Testing seven moments of three qubits

X, Y, Z are Pauli matrices. Does any state have these means?
  (a) ⟨X₁X₂⟩ = 0.5, ⟨X₁Z₂⟩ = 0.6, ⟨X₁Z₃⟩ = 0.2, ⟨X₂Z₃⟩ = −0.3, ⟨Y₁Y₂⟩ = 0.2, ⟨Z₁X₂⟩ = 0.6, ⟨Z₁Z₂⟩ = −0.4
  (b) ⟨X₁X₂⟩ = 0.1, ⟨X₁Z₂⟩ = −0.7, ⟨X₁Z₃⟩ = 0.2, ⟨X₂Z₃⟩ = −0.3, ⟨Y₁Y₂⟩ = −0.3, ⟨Z₁X₂⟩ = −0.5, ⟨Z₁Z₂⟩ = 0.1
  (c) ⟨X₁X₂⟩ = 0.4, ⟨X₁Z₂⟩ = 0.9, ⟨X₁Z₃⟩ = 0.5, ⟨X₂Z₃⟩ = 0.3, ⟨Y₁Y₂⟩ = 0.9, ⟨Z₁X₂⟩ = 0.5, ⟨Z₁Z₂⟩ = −0.4
  (d) ⟨X₁X₂⟩ = 0.4, ⟨X₁Z₂⟩ = −0.1, ⟨X₁Z₃⟩ = −0.5, ⟨X₂Z₃⟩ = −0.1, ⟨Y₁Y₂⟩ = 1, ⟨Z₁X₂⟩ = 0.1, ⟨Z₁Z₂⟩ = −0.4

(a) For A = x₁ + x₂·X₁X₂ + x₃·Z₁Z₂ + x₄·iY₂ + x₅·X₁Z₃ with real x, every state has ⟨A†A⟩ = xᵀMx ≥ 0. Here Mᵢⱼ is the real part of ⟨Oᵢ†Oⱼ⟩, for the operators O in A:
  M₁₁ = 1; M₁₂ = ⟨X₁X₂⟩; M₁₃ = ⟨Z₁Z₂⟩; M₁₄ = 0; M₁₅ = ⟨X₁Z₃⟩
  M₂₂ = 1; M₂₃ = −⟨Y₁Y₂⟩; M₂₄ = −⟨X₁Z₂⟩; M₂₅ = ⟨X₂Z₃⟩
  M₃₃ = 1; M₃₄ = ⟨Z₁X₂⟩; M₃₅ = 0
  M₄₄ = 1; M₄₅ = 0
  M₅₅ = 1
With the given numbers, M = [[1, 0.5, −0.4, 0, 0.2], [0.5, 1, −0.2, −0.6, −0.3], [−0.4, −0.2, 1, 0.6, 0], [0, −0.6, 0.6, 1, 0], [0.2, −0.3, 0, 0, 1]]. No principal 2 × 2 minor is negative. Completing squares,
  10xᵀMx = (2/5)(−3x₂ + 3x₃ + 5x₄)² + (1/10)(−5x₁ + 2x₂ + 8x₃)² + (3/2)(2x₁ + 2x₂ − x₅)² + (1/6)(3x₁ + 10x₅)² − (49/6)x₅².

The squared forms are independent, so a negative coefficient makes xᵀMx negative for some x, and no state has these means. For example, A = 2 − 2X₁X₂ + 2Z₁Z₂ − 2iY₂ − X₁Z₃ demands 17 − 8⟨X₁X₂⟩ + 8⟨Z₁Z₂⟩ − 4⟨X₁Z₃⟩ + 8⟨Y₁Y₂⟩ − 8⟨X₁Z₂⟩ + 4⟨X₂Z₃⟩ − 8⟨Z₁X₂⟩ ≥ 0, but 17 − 8·0.5 + 8·(−0.4) − 4·0.2 + 8·0.2 − 8·0.6 + 4·(−0.3) − 8·0.6 = −0.2.

(b) With the given numbers, M = [[1, 0.1, 0.1, 0, 0.2], [0.1, 1, 0.3, 0.7, −0.3], [0.1, 0.3, 1, −0.5, 0], [0, 0.7, −0.5, 1, 0], [0.2, −0.3, 0, 0, 1]]. Completing squares,
  10xᵀMx = (1/10)(7x₂ − 5x₃ + 10x₄)² + (1/10)(2x₁ − 3x₂ + 10x₅)² + (1/30)(2x₁ + 13x₂ + 15x₃)² + (1/2130)(142x₁ + 11x₂)² − (529/355)x₂².

No state has these means: A = 2X₁X₂ − 2Z₁Z₂ − 2iY₂ + X₁Z₃ demands 13 + 8⟨Y₁Y₂⟩ + 8⟨X₁Z₂⟩ + 4⟨X₂Z₃⟩ + 8⟨Z₁X₂⟩ ≥ 0, but 13 + 8·(−0.3) + 8·(−0.7) + 4·(−0.3) + 8·(−0.5) = −0.2.

(c) With the given numbers, M = [[1, 0.4, −0.4, 0, 0.5], [0.4, 1, −0.9, −0.9, 0.3], [−0.4, −0.9, 1, 0.5, 0], [0, −0.9, 0.5, 1, 0], [0.5, 0.3, 0, 0, 1]]. Completing squares,
  10xᵀMx = (1/10)(−9x₂ + 5x₃ + 10x₄)² + (1/10)(5x₁ + 3x₂ + 10x₅)² + (1/4)(5x₁ + 2x₂ − 9x₃)² + (1/20)(5x₁ + 29x₃)² − (274/5)x₃².

No state has these means: A = 2X₁X₂ + Z₁Z₂ + iY₂ demands 6 − 4⟨Y₁Y₂⟩ − 4⟨X₁Z₂⟩ + 2⟨Z₁X₂⟩ ≥ 0, but 6 − 4·0.9 − 4·0.9 + 2·0.5 = −0.2.

(d) With the given numbers, M = [[1, 0.4, −0.4, 0, −0.5], [0.4, 1, −1, 0.1, −0.1], [−0.4, −1, 1, 0.1, 0], [0, 0.1, 0.1, 1, 0], [−0.5, −0.1, 0, 0, 1]]. Completing squares,
  10xᵀMx = (1/10)(x₂ + x₃ + 10x₄)² + (1/10)(−5x₁ − x₂ + 10x₅)² + (1/30)(15x₁ + 7x₂ − 8x₃)² + (1/6990)(−247x₂ + 233x₃)² − (654/1165)x₂².

No state has these means: A = 3X₁X₂ + 3Z₁Z₂ − iY₂ demands 19 − 18⟨Y₁Y₂⟩ + 6⟨X₁Z₂⟩ − 6⟨Z₁X₂⟩ ≥ 0, but 19 − 18 + 6·(−0.1) − 6·0.1 = −0.2.